Lehmann's bounds on three ¹Σ⁺ levels of LiHe₂H⁶⁺ (line, R = 1.25 bohr)

Two electrons move in the continuum around fixed nuclei: He(1), Li, He(2) and H lie on a line in that order, with spacing R, where R = 1.25. In atomic units Ĥ = h₁ + h₂ + 1/r₁₂, with h = −∇²/2 − 2/r_He(1) − 3/r_Li − 2/r_He(2) − 1/r_H. Energies omit the nuclear repulsion, 2/1.25 + 2·6/1.25 + 3/2.5 + 4/2.5 + 2/3.75 ≈ 14.533. The point group is C∞v, of whose rotations about the z axis only multiples of 45° are used to sort the states. In the sector ¹Σ⁺ (totally symmetric), the levels are E₀ ≤ E₁ ≤ …, with each multiplet counted once. Enclose the lowest few together.

Energy bounds are rounded outwards (lower ones and ρ down, upper ones up), and certified gaps are rounded up. Heights above E₀ and their percentages come from the printed bounds.

The states of h below −1.51 are counted by the eigenvalues above 1 of its Birman–Schwinger kernel. Expanding that in 2024 Sturmians, with a bound on the rest, shows that eigenvalue number 29 is at most 0.983, so there are only 28: 10×σ + 5×π + 3×δ + φ. Gaussian orbitals |i⟩ approximate those, and 3×π + 5×σ + δ more allow for correlation. Bounds on their residuals prove h ≥ Σ eᵢ|i⟩⟨i| − 1.51(1 − P), where P projects on all 41. These are the main ones used below, with their radius about the centre of charge, their mean inverse distance from each kind of centre (which shows where they sit) and their e:

orbital | √⟨r²⟩ | ⟨1/r_He(1)⟩ | ⟨1/r_Li⟩ | ⟨1/r_He(2)⟩ | ⟨1/r_H⟩ | e
1σ | 0.666 | 0.82 | 2.94 | 0.85 | 0.41 | −8.151
2σ | 1.21 | 0.76 | 0.92 | 1.85 | 0.67 | −5.789
3σ | 1.56 | 1.82 | 1.06 | 0.79 | 0.41 | −5.091
4σ | 2.0 | 0.41 | 0.74 | 0.83 | 1.16 | −3.352
5σ | 1.9 | 0.60 | 0.71 | 0.72 | 0.50 | −3.192

Without repulsion a configuration has its bare energy, the sum of its e. A state with an electron outside P is only known to lie above −8.151 − 1.51 = −9.661, a ceiling on every bound from these orbitals. Bazley's projection restores part of the repulsion: by Cauchy–Schwarz, 1/r₁₂ is at least the operator that is (Q r₁₂ Q)⁻¹ on a set Q of configurations and 0 elsewhere, so that replacement lowers every level.

Alone in Q, a configuration is lifted by 1/⟨r₁₂⟩, which is less than its true ⟨1/r₁₂⟩, while the others stay at their bare energies. The lowest few are:

sector | configuration | bare | ⟨r₁₂⟩ | bare + 1/⟨r₁₂⟩ | ⟨1/r₁₂⟩
¹Σ⁺ | (1σ)² | −8.151 − 8.151 = −16.302 | 0.7543 | −14.98 | 1.82
¹Σ⁺ | 1σ 2σ | −8.151 − 5.789 = −13.940 | 1.275 | −13.16 | 0.996
¹Σ⁺ | 1σ 3σ | −8.151 − 5.091 = −13.242 | 1.393 | −12.52 | 1.01
¹Σ⁺ | (2σ)² | −5.789 − 5.789 = −11.578 | 1.389 | −10.86 | 1.11
¹Σ⁺ | 1σ 4σ | −8.151 − 3.352 = −11.503 | 2.070 | −11.02 | 0.705
¹Σ⁺ | 1σ 5σ | −8.151 − 3.192 = −11.343 | 1.846 | −10.80 | 0.695
¹Σ⁺ | 2σ 3σ | −5.789 − 5.091 = −10.880 | 1.527 | −10.23 | 1.03

That projection supplies a ρ ≤ Eₙ. Take the lowest n Ritz functions ψ of K correlated Gaussians, with upper bounds λ and residuals r = (Ĥ − λ)ψ. If their matrix of (Ĥ − x)(Ĥ − ρ) has k negative eigenvalues, then at least k levels lie between x and ρ, so Eₙ₋ₖ > x. That is Lehmann's bound. Even with half its kinetic energy, h is certified to stay above −14.3. So with T the electrons' kinetic energy and any s > 0, Ĥ + c ≥ (T + s)/2 for c = 28.6 + s/2. Dividing the product by Ĥ + c gives a weighted bound, in which (ρ + c)μ takes the place of ‖r‖² when x is near λ, for a certified μ ≥ 2⟨r|(T + s)⁻¹|r⟩. For comparison, "one by one" estimates the gap from applying that to single functions from the top down, each taking as its ρ the better of the result for the level above and Bazley's bound on it.

¹Σ⁺ has 15·16/2 (σ⊗σ) + 8·9/2 (π⊗π) + 4·5/2 (δ⊗δ) + 1·2/2 (φ⊗φ) = 167 configurations. With Q made from the lowest orbitals:

orbitals | size of Q | E₀ ≥ | E₁ ≥ | E₂ ≥ | E₃ ≥
1 | 1 | −14.977 | −13.940 | −13.242 | −11.578
2 | 3 | −14.962 | −13.242 | −13.137 | −11.503
3 | 6 | −14.914 | −13.131 | −12.443 | −11.503
5 | 7 | −14.906 | −13.130 | −12.443 | −11.503
7 | 16 | −14.883 | −13.096 | −12.435 | −10.987
12 | 25 | −14.875 | −13.087 | −12.410 | −10.982
18 | 47 | −14.861 | −13.078 | −12.405 | −10.962
28 | 77 | −14.859 | −13.072 | −12.401 | −10.954
34 | 113 | −14.824 | −13.060 | −12.372 | −10.947
41 | 167 | −14.768 | −13.031 | −12.335 | −10.917

Take n = 3, ρ = −10.917, s = 10 and c = 33.6. In brackets is each Ritz value's gap to its weighted lower bound, with both rounded outwards:

K | λ₀ | λ₁ | λ₂ | seconds
12 | −14.554 (1.038) | −12.854 (2.517) | −12.092 (2.813) | 0.3
24 | −14.607 (0.318) | −12.936 (1.068) | −12.210 (1.170) | 0.7
48 | −14.630 (0.061) | −12.979 (0.249) | −12.247 (0.349) | 1.8
96 | −14.634 (0.011) | −12.989 (0.031) | −12.256 (0.061) | 6.5
192 | −14.6349 (0.0012) | −12.9905 (0.0038) | −12.2580 (0.0067) | 22
384 | −14.63498 (0.00015) | −12.99067 (0.00041) | −12.25821 (0.00085) | 88

At K = 384, the certified gaps compare with the estimates from the matrix's diagonal alone:

level | ‖r‖²/(ρ − λ) | unweighted gap | μ(ρ + c)/(ρ − λ) | weighted gap | one by one
E₀ | 0.761/3.71798 ≈ 0.20 | 0.21 | 2.18×10⁻⁵·22.683/3.71798 ≈ 0.00013 | 0.00015 | 0.00027
E₁ | 0.649/2.07367 ≈ 0.31 | 0.32 | 3.65×10⁻⁵·22.683/2.07367 ≈ 0.00040 | 0.00041 | 0.0011
E₂ | 0.804/1.34121 ≈ 0.60 | 0.60 | 4.98×10⁻⁵·22.683/1.34121 ≈ 0.00084 | 0.00085 | 0.00084

level | leading configurations (uncertified) | best enclosure | height above E₀
E₀ | (1σ)² 95% | [−14.63513, −14.63498] | —
E₁ | 1σ 2σ 97% | [−12.99108, −12.99067] | [1.64390, 1.64446] (±0.017%)
E₂ | 1σ 3σ 93% | [−12.25906, −12.25821] | [2.37592, 2.37692] (±0.021%)